Band minimum with Rashba spin–orbit coupling, in a square lattice with plane group p4

A spin-½ particle in the infinite plane has H = p² + 0.8 p₁σy − 0.8 p₂σx + V, where p₁ and p₂ are the components of −i∇ along ∇x and across it (on the side of ∇y), and

V = 0.5 C₁ + 0.3 C₂ − 0.4 C₃
C₁ = cos x + cos y
C₂ = cos(2x + y) + cos(x − 2y)
C₃ = cos(2x − y) + cos(x + 2y)

Lengths are in units of a/2π and energies of (2πħ/a)²/2m, for a square of side a. Reciprocal vectors G = (h, j) have integer entries, and |G|² = h² + j². Bound its least energy E₁ over all Bloch vectors.

Bounds are rounded outwards (lower ones down, upper ones up), and squared distances are rounded up. Percentages come from the printed numbers.

Term by term V ≥ −(0.5×2 + 0.3×2 + 0.4×2) = −2.4, and subdividing the cell proves V ≥ v = −1.22. First bound E₀, the least energy of p² + V, whose eigenfunction is positive and so fully symmetric.

function | t = p² | mean square
f₁ = 1 | 0 | 1
f₂ = cos x + cos y | 1 | 1
f₃ = cos x cos y | 2 | 1/4
f₄ = cos 2x + cos 2y | 4 | 1
f₅ = cos(2x + y) + cos(x − 2y) | 5 | 1
f₆ = cos(2x − y) + cos(x + 2y) | 5 | 1
f₇ = cos 2x cos 2y | 8 | 1/4
f₈ = cos(3x + y) + cos(x − 3y) | 10 | 1
f₉ = cos(3x − y) + cos(x + 3y) | 10 | 1

C₁f₁ = f₂
C₂f₁ = f₅
C₃f₁ = f₆
Vf₁ = 0.5 f₂ + 0.3 f₅ − 0.4 f₆
C₁f₂ = f₁ + 2 f₃ + (1/2) f₄
C₂f₂ = f₃ + (1/2) f₄ + f₇ + (1/2) f₈
C₃f₂ = f₃ + (1/2) f₄ + f₇ + (1/2) f₉
Vf₂ = 0.5 f₁ + 0.9 f₃ + 0.2 f₄ − 0.1 f₇ + 0.15 f₈ − 0.2 f₉

Orthogonal to f₁ and f₂, p² + V ≥ t + v ≥ 2 − 1.22 = 0.78. So E = −0.293 is a lower bound if the Schur complement of p² + V − E on f₁ and f₂ is nonnegative. Each other function lowers that by at most the product of its couplings over t + v − E, which leaves [[a, b], [b, c]], with
a = 0.293 − 0.25/4.073 ≥ 0.2316
c = 1.293 − 0.2025/1.073 − 0.04/3.073 − 0.0025/7.073 − 0.0625/9.073 ≥ 1.084
b = 0.5
As a > 0 and ac ≥ b², E₀ ≥ −0.293. From above, f₁ + u f₂ has energy (u + u²)/(1 + u²), and u = −0.41 gives E₀ ≤ −0.207. More functions give −0.2599 ≤ E₀ ≤ −0.2598.

Without V the least energy is min [p² − 0.8 |p|] = −0.16, so E₁ ≥ −1.380. Multiplying the minimizing spinor plane wave by that eigenfunction gives E₁ ≤ E₀ − 0.16 ≤ −0.419. Completing squares, H = (p₁ + 0.4σy)² + (p₂ − 0.4σx)² − 0.32 + V. A gauge field, even a matrix one, can't bring the kinetic energy below that of the spinor's modulus, so this diamagnetic inequality gives E₁ ≥ E₀ − 0.32 ≥ −0.580. Or give a share s of p² to the spin terms and the rest to V, and add the two parts' least energies. These rows include the best of s = 0.1, 0.2, …, 0.9:

s | spin part ≥ | lattice part ≥ | E₁ ≥
0.4 | −0.400 | −0.369 | −0.769
0.6 | −0.267 | −0.457 | −0.724
0.8 | −0.200 | −0.586 | −0.786

V's symmetries, with the spin turned to match, and time reversal leave 1/4 of the zone, a triangle with corners Γ = (0, 0), M = (1/2, 1/2) and M′ = (1/2, −1/2). Keep 138 spinor waves, and use H ≥ p² − 0.8 |p| − 1.22 on the rest, with |p| ≥ |G| − max |k|, in a Schur complement at energy 0.5, to get a lower matrix. Cut the domain into cells, and let μ be the lower matrix's least eigenvalue at k, which is at most the lowest band there. For any point c, μ − |k − c|² is concave in k, so its least value at the corners bounds the whole cell. With rounded entries, eight triangles give E₁ ≥ −0.513:

corners | μ there | c | squared distance to c | least difference
Γ, (1/4, 1/4), (1/2, 0) | −0.404, −0.486, −0.459 | (0.31, 0.11) | 0.109, 0.024, 0.049 | −0.513
Γ, (1/2, 0), (1/4, −1/4) | −0.404, −0.459, −0.486 | (0.31, −0.11) | 0.109, 0.049, 0.024 | −0.513
(1/4, −1/4), (1/2, −1/4), (3/8, −3/8) | −0.486, −0.493, −0.496 | (0.39, −0.28) | 0.021, 0.013, 0.010 | −0.507
(1/4, −1/4), (1/2, 0), (1/2, −1/4) | −0.486, −0.459, −0.493 | (0.39, −0.19) | 0.024, 0.049, 0.016 | −0.510
(1/4, 1/4), (3/8, 3/8), (1/2, 1/4) | −0.486, −0.496, −0.493 | (0.39, 0.28) | 0.021, 0.010, 0.013 | −0.507
(1/4, 1/4), (1/2, 1/4), (1/2, 0) | −0.486, −0.493, −0.459 | (0.39, 0.19) | 0.024, 0.016, 0.049 | −0.510
(3/8, −3/8), (1/2, −1/4), M′ | −0.496, −0.493, −0.479 | (0.46, −0.35) | 0.008, 0.012, 0.025 | −0.505
(3/8, 3/8), M, (1/2, 1/4) | −0.496, −0.479, −0.493 | (0.46, 0.35) | 0.008, 0.025, 0.012 | −0.505

Ritz's value at about (0.352, −0.352), found by the bisection below, gives E₁ ≤ −0.495411. The slack is the distance to the best upper bound, as a share of E₀ − E₁ ≈ 0.236. Now bisect the worst cell repeatedly, each half keeping its parent's bound if that is better. Here the corner values and distances aren't rounded.

method | E₁ ≥ | slack | time
diamagnetic | −0.580 | 36% | –
sharing, s = 0.6 | −0.724 | 97% | –
one triangle | −0.729 | 99% | 13 ms
eight triangles | −0.509 | 5.8% | 0.1 s
30 triangles | −0.4976 | 0.93% | 0.5 s
120 triangles | −0.495436 | 0.011% | 2.3 s

So −0.495436 ≤ E₁ ≤ −0.495411. At Γ the band is at least −0.404, so the minimum isn't there. The spin terms gain between 1.47 and 1.48 times what they do without V. At other couplings:

spin–orbit terms times | E₀ − E₁ | without V | a near-best k
0.5 | [0.054, 0.055] | 0.040 | (0.15, 0.15)
1 | [0.235, 0.236] | 0.160 | (0.35, −0.35)
1.5 | [0.510, 0.511] | 0.360 | (0.48, −0.48)